Forces and potentials from energy bounds for ¹Σg⁺, ³Σu⁺ and ¹Σu⁺ in Li₂He⁶⁺ (line, R = 0.6 bohr)

Two electrons move in the continuum around fixed nuclei: Li(1), He and Li(2) lie on a line in that order, with spacing R, where R = 0.6. In atomic units Ĥ = h₁ + h₂ + 1/r₁₂, with h = −∇²/2 − 3/r_Li(1) − 2/r_He − 3/r_Li(2). Energies omit the nuclear repulsion, 2·6/0.6 + 9/1.2 = 27.5. The point group is D∞h, of whose rotations about the z axis only multiples of 45° are used to sort the states. In each of the sectors ¹Σg⁺ (totally symmetric), ³Σu⁺ (transforming like z) and ¹Σu⁺, the levels are E₀ ≤ E₁ ≤ …, with each multiplet counted once. What does an enclosure of E₀ prove about the exact state?

Bounds are rounded outwards (lower ones and ρ down, upper ones up), and the factor 2λ + 2c − s is rounded up. Relative widths come from the printed numbers.

Certified lower bounds on the levels of h include −11.773 (1σg), −9.313 (1σu), −5.345 (2σg) and −3.595 (2σu). Their sums bound the levels of Ĥ, as the repulsion is positive. Bazley's projection, 1/r₁₂ ≥ (Q r₁₂ Q)⁻¹ with Q spanned by the pairs of 27 orbitals, restores part of it:

sector | some low configurations without repulsion | Bazley's E₀ ≥ | Bazley's E₁ ≥
¹Σg⁺ | (1σg)² −23.546, (1σu)² −18.626, 1σg 2σg −17.118 | −21.967 | −17.273
³Σu⁺ | 1σg 1σu −21.086, 1σg 2σu −15.368, 1σu 2σg −14.658 | −20.067 | −14.719
¹Σu⁺ | 1σg 1σu −21.086, 1σg 2σu −15.368, 1σu 2σg −14.658 | −19.305 | −14.676

A normalized ψ of K correlated Gaussians has λ = ⟨Ĥ⟩ and r = (Ĥ − λ)ψ. Even with half its kinetic energy, h is certified to stay above −16.3. So with T the electrons' kinetic energy and any s > 0, Ĥ + c ≥ (T + s)/2 for c = 32.6 + s/2. Given ρ ≤ E₁ and μ ≥ ⟨r|(Ĥ + c)⁻¹|r⟩, the weighted Temple inequality bounds λ − E₀ by ε = μ(ρ + c)/(ρ − λ). Where Bazley's bound on E₀ is closer, ε is the distance to that. The part χ of ψ orthogonal to the exact state lies above ρ and has ⟨χ|Ĥ − E₀|χ⟩ ≤ ε, so ‖χ‖² ≤ b = ε/(ρ − λ) and ⟨χ|T|χ⟩ ≤ τ = 2ε + (2λ + 2c − s)b. By hydrogen's inequality ⟨χ|1/r|χ⟩ ≤ ‖χ‖‖∇χ‖, its 1/r₁₂ is at most √(bτ), and its Σ1/r over both electrons twice that. For an operator A ≥ 0, √⟨A⟩ obeys the triangle inequality, so the exact mean lies between the two values (√⟨ψ|A|ψ⟩ ± √⟨χ|A|χ⟩)², once the larger is divided by 1 − b. Each step is rounded outwards, with μ covering the rounding of λ, and each ± has one more unit in its last digit for the rounding of the root before it.

¹Σg⁺ has ρ = −17.273, s = 5 and c = 35.1. Some smaller bases give:

K | λ | μ | ε | b | τ | √(T in ψ) ± √τ | exact T
32 | −21.8885 | 0.00265 | 0.0103 | 0.00224 | 0.0687 | 3.027 ± 0.264 | [7.6, 10.9]
64 | −21.889453 | 0.000228 | 0.000881 | 0.000191 | 0.00586 | 3.0275 ± 0.0767 | [8.70, 9.64]
128 | −21.8895304 | 1.56×10⁻⁵ | 0.0000603 | 1.31×10⁻⁵ | 0.000402 | 3.0276 ± 0.0202 | [9.04, 9.29]

At K = 256 (60 s), λ = −21.88953520 and μ = 2.10×10⁻⁶. Rounding up, ε = 0.00000811, b = 0.00000811/4.61653520 = 1.76×10⁻⁶, τ = 2·0.00000811 + 21.43·1.76×10⁻⁶ = 5.40×10⁻⁵ and √(bτ) = 9.75×10⁻⁶.

A | mean in ψ | its root ± √(bound in χ) | exact mean | relative width
T | 9.166224 | 3.02758 ± 0.00736 | [9.121, 9.211] | 0.98%
1/r₁₂ | 1.547781 | 1.24410 ± 0.00314 | [1.539, 1.556] | 1.1%
Σ1/r_Li(1) | 3.830535 | 1.95718 ± 0.00443 | [3.813, 3.848] | 0.91%
Σ1/r_He | 4.810164 | 2.19321 ± 0.00443 | [4.790, 4.830] | 0.83%

³Σu⁺ has ρ = −14.719, s = 10 and c = 37.6. Some smaller bases give:

K | λ | μ | ε | b | τ | √(T in ψ) ± √τ | exact T
32 | −20.05442 | 0.00160 | 0.00687 | 0.00129 | 0.0462 | 3.411 ± 0.216 | [10.2, 13.2]
64 | −20.055040 | 0.000105 | 0.000451 | 8.46×10⁻⁵ | 0.00303 | 3.4108 ± 0.0552 | [11.26, 12.02]
128 | −20.0550762 | 8.84×10⁻⁶ | 0.0000380 | 7.13×10⁻⁶ | 0.000255 | 3.4108 ± 0.0161 | [11.52, 11.75]

At K = 256 (62 s), λ = −20.05507890 and μ = 1.43×10⁻⁶. Rounding up, ε = 0.00000614, b = 0.00000614/5.33607890 = 1.16×10⁻⁶, τ = 2·0.00000614 + 25.09·1.16×10⁻⁶ = 4.14×10⁻⁵ and √(bτ) = 6.93×10⁻⁶.

A | mean in ψ | its root ± √(bound in χ) | exact mean | relative width
T | 11.633577 | 3.41080 ± 0.00645 | [11.589, 11.678] | 0.77%
1/r₁₂ | 1.009179 | 1.00458 ± 0.00265 | [1.003, 1.015] | 1.2%
Σ1/r_Li(1) | 4.122198 | 2.03032 ± 0.00374 | [4.107, 4.138] | 0.75%
Σ1/r_He | 3.982324 | 1.99558 ± 0.00374 | [3.967, 3.998] | 0.78%

¹Σu⁺ has ρ = −14.676, s = 10 and c = 37.6. Some smaller bases give:

K | λ | μ | ε | b | τ | √(T in ψ) ± √τ | exact T
32 | −19.1744 | 0.00232 | 0.0119 | 0.00265 | 0.0950 | 3.290 ± 0.310 | [8.8, 13.0]
64 | −19.17530 | 0.000221 | 0.00113 | 0.000252 | 0.00903 | 3.2905 ± 0.0952 | [10.2, 11.5]
128 | −19.1753866 | 1.56×10⁻⁵ | 0.0000795 | 1.77×10⁻⁵ | 0.000635 | 3.2906 ± 0.0253 | [10.66, 11.00]

At K = 256 (59 s), λ = −19.1753914 and μ = 2.88×10⁻⁶. Rounding up, ε = 0.0000147, b = 0.0000147/4.4993914 = 3.27×10⁻⁶, τ = 2·0.0000147 + 26.85·3.27×10⁻⁶ = 0.000118 and √(bτ) = 1.97×10⁻⁵.

A | mean in ψ | its root ± √(bound in χ) | exact mean | relative width
T | 10.82778 | 3.2906 ± 0.0110 | [10.75, 10.91] | 1.5%
1/r₁₂ | 1.797956 | 1.34088 ± 0.00445 | [1.786, 1.810] | 1.3%
Σ1/r_Li(1) | 3.936959 | 1.98418 ± 0.00629 | [3.912, 3.962] | 1.3%
Σ1/r_He | 4.089688 | 2.02230 ± 0.00629 | [4.064, 4.116] | 1.3%

The total energy E is E₀ ∈ [λ − ε, λ] plus the centres' own 27.5. The virial theorem gives the force on a uniform stretch, −R dE/dR = E + ⟨T⟩:

state | E | E + ⟨T⟩ | dE/dR | the frame tends to
¹Σg⁺ | [5.6104, 5.6105] | [14.7314, 14.8215] | [−24.71, −24.55] | expand
³Σu⁺ | [7.4449, 7.4450] | [19.0339, 19.1230] | [−31.88, −31.72] | expand
¹Σu⁺ | [8.3245, 8.3247] | [19.0745, 19.2347] | [−32.06, −31.79] | expand

The exact means are ordered as follows.
T: ¹Σg⁺ < ¹Σu⁺ < ³Σu⁺
1/r₁₂: ³Σu⁺ < ¹Σg⁺ < ¹Σu⁺
Σ1/r_Li(1): ¹Σg⁺ < ¹Σu⁺ < ³Σu⁺
Σ1/r_He: ³Σu⁺ < ¹Σu⁺ < ¹Σg⁺